An expectation value from energy bounds for a sech-type well on the line

(a) A particle on the line has H = −d²/dx² + V with V = −sech⁴x − 4 sech⁶x (ħ²/2m = 1). E₀ is its lowest energy. Enclose ⟨sech⁴x⟩₀, the average in the eigenstate of energy E₀.
(b) As in (a), with V = −sech⁴x − 20 sech⁶x.
(c) As in (a), with V = −sech⁴x − 36 sech⁶x.

Bounds are rounded outwards (lower ones down, upper ones up). Gaps and percentages come from the rounded numbers as printed.

(a) The ground state has no node, so work among even states. Put y = sech²x ∈ (0, 1], so that y′ = −2y tanh x, tanh²x = 1 − y and V = −y² − 4y³.

If H + λO ≥ e, then E₀ + λ⟨O⟩₀ ≥ e. With an upper bound on E₀, each sign of λ bounds ⟨O⟩₀ from one side. Here O = y². The state ψ = (sech x)^a has ⟨yⁿ⁺¹⟩/⟨yⁿ⟩ = 2(a + n)/(2a + 2n + 1), and kinetic energy a²/(2a + 1). So ⟨H⟩ = a²/(2a + 1) − 4a(a + 1)/((2a + 1)(2a + 3)) − 32a(a + 1)(a + 2)/((2a + 1)(2a + 3)(2a + 5)), which has a minimum near a = 2.16, and a = 2 gives E₀ ≤ 4/5 − 24/35 − 256/105 = −244/105 < −2.323. That decimal is used below.

For real W(x), integrating ‖ψ′ + Wψ‖² by parts gives H = A†A + U, with A = d/dx + W and U = V + W′ − W². As A†A ≥ 0, H ≥ inf U, and a number lies under U if the difference can be written with no negative term.

With λ = 1, V becomes −4y³. For W = (11/10 + 6y/5) tanh x,
  W′ = 18y²/5 − 13y/10 and W² = 121/100 + 143y/100 − 6y²/5 − 36y³/25
  U = −121/100 − 273y/100 + 24y²/5 − 64y³/25
  U + 17/10 = 49/100 − 273y/100 + 24y²/5 − 64y³/25 = (64/25)(1 − y)(y − 7/16)² ≥ 0
so H + O ≥ −17/10 = −1.7. Hence ⟨O⟩₀ ≥ (−17/10 + 2.323) = 623/1000 = 0.623.

With λ = −1, V becomes −2y² − 4y³. For W = (61/40 + 7y/5) tanh x,
  W′ = 21y²/5 − 51y/40 and W² = 3721/1600 + 3111y/1600 − 231y²/100 − 49y³/25
  U = −3721/1600 − 5151y/1600 + 451y²/100 − 51y³/25
  U + 123/40 = (1 − y)[(51/25)(y − 247/408)² + 7/4080] ≥ 0
so H − O ≥ −123/40 = −3.075. Hence ⟨O⟩₀ ≤ (−123/40 + 2.323)/(−1) = 94/125 = 0.752.

So 0.623 ≤ ⟨sech⁴x⟩₀ ≤ 0.752, a gap of 45% of the observable's standard deviation (0.289). Numerically (uncertified) ⟨sech⁴x⟩₀ ≈ 0.6999. On the same scale the lower bound misses it by 27%, and the upper by 18%.

(b) Put y = sech²x ∈ (0, 1], so that y′ = −2y tanh x, tanh²x = 1 − y and V = −y² − 20y³.

The state ψ = (sech x)^a has ⟨yⁿ⁺¹⟩/⟨yⁿ⟩ = 2(a + n)/(2a + 2n + 1), and kinetic energy a²/(2a + 1). So ⟨H⟩ = a²/(2a + 1) − 4a(a + 1)/((2a + 1)(2a + 3)) − 160a(a + 1)(a + 2)/((2a + 1)(2a + 3)(2a + 5)), which has a minimum near a = 6.03, and a = 6 gives E₀ ≤ 36/13 − 56/65 − 3584/221 = −15812/1105 < −14.309. That decimal is used below.

With λ = 2, V becomes y² − 20y³. For W = (23/8 + 7y/2) tanh x,
  W′ = 21y²/2 − 33y/8 and W² = 529/64 + 759y/64 − 63y²/8 − 49y³/4
  U = −529/64 − 1023y/64 + 155y²/8 − 31y³/4
  U + 101/8 = 279/64 − 1023y/64 + 155y²/8 − 31y³/4 = (31/4)(1 − y)(y − 3/4)² ≥ 0
so H + 2O ≥ −101/8 = −12.625. Hence ⟨O⟩₀ ≥ (−101/8 + 14.309)/2 = 421/500 = 0.842.

With λ = −6, V becomes −7y² − 20y³. For W = (77/20 + 18y/5) tanh x,
  W′ = 54y²/5 − 67y/20 and W² = 5929/400 + 5159y/400 − 369y²/25 − 324y³/25
  U = −5929/400 − 6499y/400 + 464y²/25 − 176y³/25
  U + 391/20 = (1 − y)[(176/25)(y − 9/11)² + 13/880] ≥ 0
so H − 6O ≥ −391/20 = −19.55. Hence ⟨O⟩₀ ≤ (−391/20 + 14.309)/(−6) = 1747/2000 < 0.874.

So 0.842 ≤ ⟨sech⁴x⟩₀ ≤ 0.874, a gap of 19% of the observable's standard deviation (0.166). Numerically (uncertified) ⟨sech⁴x⟩₀ ≈ 0.8614. On the same scale the lower bound misses it by 12%, and the upper by 7.6%.

(c) Put y = sech²x ∈ (0, 1], so that y′ = −2y tanh x, tanh²x = 1 − y and V = −y² − 36y³.

The state ψ = (sech x)^a has ⟨yⁿ⁺¹⟩/⟨yⁿ⟩ = 2(a + n)/(2a + 2n + 1), and kinetic energy a²/(2a + 1). So ⟨H⟩ = a²/(2a + 1) − 4a(a + 1)/((2a + 1)(2a + 3)) − 288a(a + 1)(a + 2)/((2a + 1)(2a + 3)(2a + 5)), which has a minimum near a = 8.60, and a = 17/2 gives E₀ ≤ 289/72 − 323/360 − 6783/220 = −4573/165 < −27.715. That decimal is used below.

With λ = 4, V becomes 3y² − 36y³. For W = (99/25 + 122y/25) tanh x,
  W′ = 366y²/25 − 29y/5 and W² = 9801/625 + 2871y/125 − 9272y²/625 − 14884y³/625
  U = −9801/625 − 3596y/125 + 20297y²/625 − 7616y³/625
  U + 604/25 = (1 − y)[(7616/625)(y − 5/6)² + 91/5625 + 37y/1875] ≥ 0
so H + 4O ≥ −604/25 = −24.16. Hence ⟨O⟩₀ ≥ (−604/25 + 27.715)/4 = 711/800 > 0.888.

With λ = −4, V becomes −5y² − 36y³. For W = (28y/3) tanh x,
  W′ = 28y² − 56y/3 and W² = 784y²/9 − 784y³/9
  U = −56y/3 − 577y²/9 + 460y³/9
  U + 509/16 = 509/16 − 56y/3 − 577y²/9 + 460y³/9 = (y − 19/20)²(1039/180 + 460y/9) + (4901/180)(y − 257/260)² ≥ 0
so H − 4O ≥ −509/16 > −31.813. Hence ⟨O⟩₀ ≤ (−509/16 + 27.715)/(−4) = 1639/1600 < 1.025.

So 0.888 ≤ ⟨sech⁴x⟩₀ ≤ 1.025, a gap of 107% of the observable's standard deviation (0.128). Numerically (uncertified) ⟨sech⁴x⟩₀ ≈ 0.8979. On the same scale the lower bound misses it by 7.7%, and the upper by 99%.